Ground-state conditions on ⟨X⟩ for the transverse-field Ising ferromagnet on the J₁–J₂ kagome lattice, J = (−1, −0.5), h = 7

Spins 1/2 with Pauli matrices X, Y, Z sit on the infinite J₁–J₂ kagome lattice. Its 2D cell has three sites (A1 to A3), and A2(1,−1) is A2 shifted by (1,−1) cells. Each cell's twelve bonds form two symmetry classes:
class 1, J₁ = −1: A1–A2, A1–A2(1,−1), A1–A3, A1–A3(0,−1), A2–A3, A2–A3(−1,0) (first neighbours, making a connected net)
class 2, J₂ = −0.5: A1–A2(1,0), A1–A2(0,−1), A1–A3(−1,0), A1–A3(1,−1), A2–A3(0,−1), A2–A3(−1,1) (second neighbours, making separate nets)
H = Σ J ZᵢZⱼ − h Σ Xᵢ counts each bond once, with h = 7. Bound x, the mean of ⟨X⟩ over the sites, from both sides, for every periodic state that has the least energy per site, e.

Bounds and ranges are rounded outwards (lower ends down, upper ends up). Widths and percentages come from the printed numbers.

Let z₁, z₂ be the means of ⟨ZZ⟩ over each class and x that of ⟨X⟩ over the sites. Then e = −2z₁ − z₂ − 7x. A ground state is stationary, ⟨[H, O]⟩ = 0 for any local O. It is also stable, ⟨P†[H, P]⟩ ≥ 0, as no local operator P can lower its energy (Bratteli–Kishimoto–Robinson). Both conditions are linear in the state, so they survive averaging over symmetries.

Call A1 site 0 and its neighbours A2, A3, A3(0,−1), A2(1,−1), A2(1,0), A2(0,−1), A3(−1,0), A3(1,−1) sites 1 to 8. Then
  [H, Z₀]/2i = 7Y₀
  [H, Y₀]/2i = −7Z₀ + X₀Z₁ + X₀Z₂ + X₀Z₃ + X₀Z₄ + 0.5 X₀Z₅ + 0.5 X₀Z₆ + 0.5 X₀Z₇ + 0.5 X₀Z₈
For P = aZ₀ + ibY₀, stability reads a²(7x) + 2ab(7) + b²(7x + 4z₁ + 2z₂) ≥ 0 for all real a and b. So x > 0 and, since |⟨ZZ⟩| ≤ 1, the determinant gives 7x² + 6x ≥ 7. That alone proves x ≥ 0.659.
Stationarity of Y₀Z₁, with equivalent strings merged, is
  x + 7⟨Y₀Y₁⟩ − 7z₁ + ⟨X₀Z₁Z₂⟩ + ⟨X₀Z₁Z₃⟩ + ⟨X₀Z₁Z₄⟩ + 0.5 ⟨X₀Z₁Z₅⟩ + 0.5 ⟨X₀Z₁Z₆⟩ + 0.5 ⟨X₀Z₁Z₇⟩ + 0.5 ⟨X₀Z₁Z₈⟩ = 0.

Any state bounds e from above. These repeat a unit along the given cell vectors, perhaps with commuting or disjoint gates on top, so that interval arithmetic can evaluate them on the infinite lattice.
optimized unit | repeated by | e ≤
three unentangled spins | (1,0) (0,1) | −7 + 10⁻⁶
three spins with 12 commuting gates exp(−iθSᶻSᶻ), one a bond, in local axes | (1,0) (0,1) | −7.1031
one 12-site cluster | (2,0) (0,2) | −7.0726
two 12-site clusters joined by four 4-site gates | (2,0) (2,−4) | −7.0964

The matrix ⟨P†Q⟩ over any list of operators is positive semidefinite in every state. A ground state averaged over symmetries keeps its energy, so entries can be equated under translations and 12 point operations, and many vanish or coincide by spin symmetries and time reversal. Optimizing over the remaining entries, or moments, is a semidefinite program, whose dual certificate is verified in interval arithmetic. The list is centred on A1, with 1 included, and reach is the sum of an operator's sites' distances from the centre, in bonds. This positivity uses X, Y, Z to reach 2 (93); H's own bond strings to reach 4 (90); other Pauli strings on bonds to reach 2 (144). Stability uses X, Y, Z to reach 1 (27); bond strings to reach 1 (72). The equations come from those short products O of two listed operators whose commutator needs no new moment. Each row minimizes and maximizes x, and also e where no trial energy is assumed.
row | constraints | moments | equations | x | width, of the possible 2 | e | seconds for x
1 | positivity, and e at most the unentangled state's | 1177 | 0 | 0.901 to 1.000 | 5.0% | ≥ −7.1102 | 3
2 | positivity, and e at most the best trial state's | 1177 | 0 | 0.965 to 0.989 | 1.2% | ≥ −7.1102 | 4
3 | positivity and stationarity, with no trial state | 1177 | 14 | −0.990 to 0.982 | 99% | −7.1102 to 7.0791 | 3
4 | row 3, and stability for P on one site | 1177 | 14 | 0.941 to 0.982 | 2.1% | −7.1102 to −7.0031 | 4
5 | row 3, and stability for sums of one-site operators | 1177 | 14 | 0.972 to 0.982 | 0.50% | −7.1102 to −7.0957 | 5
6 | row 5, with bond strings in those sums | 1318 | 41 | 0.977 to 0.982 | 0.25% | −7.1102 to −7.1060 | 6
7 | row 6 without stationarity | 1318 | 0 | 0.974 to 0.983 | 0.45% | −7.1102 to −7.1055 | 4
8 | row 6, and e at most the best trial state's | 1318 | 41 | 0.977 to 0.982 | 0.25% | ≥ −7.1102 | 6
9 | row 8 with longer lists | 3526 | 219 | 0.979 to 0.981 | 0.10% | ≥ −7.1094 | 51

A row inherits any bound of a row whose constraints it includes, where that is tighter than its own solve gave. Row 9 takes X, Y, Z to reach 3 (201); H's own bond strings to reach 5 (158) for positivity and X, Y, Z to reach 2 (93) for stability. The trial energy alone (row 2) leaves a window of 0.024, stability and stationarity alone (row 6) leave 0.005, and together (row 8) they leave 0.005. With no wavefunction at all, the conditions prove e ≤ −7.1060, which beats every trial state here.

The rows' certificates aren't printed. Row 9 gives the best lower bound on e, and row 6 the best upper one. So −7.1094 ≤ e ≤ −7.1060, which is 0.1060 to 0.1094 below the unentangled state's −7. Quantum Monte Carlo on 972 sites at temperature 1/10 gives an uncertified −7.1090 ± 0.0022.
The result is 0.979 ≤ x ≤ 0.981, from row 9. The unentangled state has 1.000, which is ruled out, and the best trial state has 0.983, which is ruled out. Row 8 also bounds other symmetry-averaged means:
mean | proved range
z₁ | 0.093 to 0.101
z₂ | 0.052 to 0.062
ZZ on A1–A1(1,0) (2 steps apart) | 0.020 to 0.033
ZZ on A1–A1(0,1) (2 steps apart) | 0.020 to 0.033
ZZ on A1–A1(1,−2) (3 steps apart) | −0.009 to 0.023
ZZ on A1–A2(2,0) (3 steps apart) | −0.010 to 0.025

At other fields, row 6 needs no trial state to give:
h | x | e | width of e's range, relative to its lower end
1 | 0.167 to 0.696 | −3.0836 to −1.3482 | 56%
3 | 0.510 to 0.884 | −3.7673 to −3.2432 | 14%
5 | 0.866 to 0.957 | −5.1973 to −5.1523 | 0.87%
9 | 0.989 to 0.990 | −9.0805 to −9.0793 | 0.013%
11 | 0.993 to 0.994 | −11.0637 to −11.0632 | 0.0045%
15 | 0.996 to 0.997 | −15.0452 to −15.0449 | 0.0020%